Particular solutions in a convex triangle

The vertices are A(0, 0), B(5, 4) and C(2, 4), anticlockwise. Enclose the lowest eigenvalues of the continuum −∇² with hard walls.

Bounds are rounded outwards (lower ones down, upper ones up), and the relative error ε is rounded up.

In polar coordinates about a corner, with θ = 0 on the next side and continuous across the polygon, write [ν] = J_ν(2.27r) sin νθ. If ν is a multiple of 180°/angle, this vanishes on both adjacent sides. The sum u of the terms below solves −∇²u = 2.27²u exactly, and is fitted to be small on the walls. Every fit starts from an accurate finite-element estimate of the level.

corner | angle | terms | r, θ at (2.4, 3) | value there
A | 24.78° | 0.01[7.265] | 3.842, 12.7° | 0.0033
B | 38.66° | none | 2.786, 21.0° | 0
C | 116.57° | 1.96[1.544] + 0.32[3.088] + 0.78[4.633] − 0.12[7.721] | 1.077, 48.4° | 0.9989

side | u at its midpoint, corner by corner | proved bound on its size along the side
AB | −0.001 | 0.022
BC | −0.00125 | 0.0017
CA | 0 | 7.9×10⁻¹⁴⁰

On the disc of radius 0.8 about (2.4, 3), the angular mean of u is 1.0022 J₀(2.27r), whose square integrates to 1.0022²π×0.8²(J₀² + J₁²), with J₀ = 0.3307 and J₁ = 0.5817 at the rim. So ‖u‖ ≥ 0.950. Then ε = (wall maximum)√area/‖u‖ ≤ 0.022√6/0.950 ≤ 0.057, and Moler–Payne puts a level between 2.27²/(1 ± ε), in [4.87, 5.47]. It is λ₁, since finite elements prove λ₂ ≥ 8.74. Longer sums, with the wavenumber refitted, give:

terms | relative error ε | lower | upper | time
8 | 0.011 | 5.11 | 5.24 | 80 ms
16 | 4.2×10⁻⁵ | 5.17265 | 5.17309 | 0.1 s
24 | 1.5×10⁻⁶ | 5.172862 | 5.172879 | 0.2 s
32 | 2.2×10⁻⁷ | 5.1728691 | 5.1728715 | 0.2 s

With one corner left out and all 24 terms placed at the others, ε is 0.078 without C (ν = 1.544), 8.6×10⁻⁷ without A (ν = 7.265) and 3.2×10⁻⁷ without B (ν = 4.656).

Higher levels are enclosed in the same way, and numbered by finite-element bounds on their neighbours.

level | the one before ≤ | the next ≥ | ε, 32 terms | enclosure
2 | 5.18 | 12.2 | 1.1×10⁻⁶ | 8.818285 to 8.818305
3 | 8.82 | 15.5 | 3.4×10⁻⁶ | 12.377872 to 12.377957
4 | 12.4 | 17.3 | 4.3×10⁻⁶ | 15.74217 to 15.74232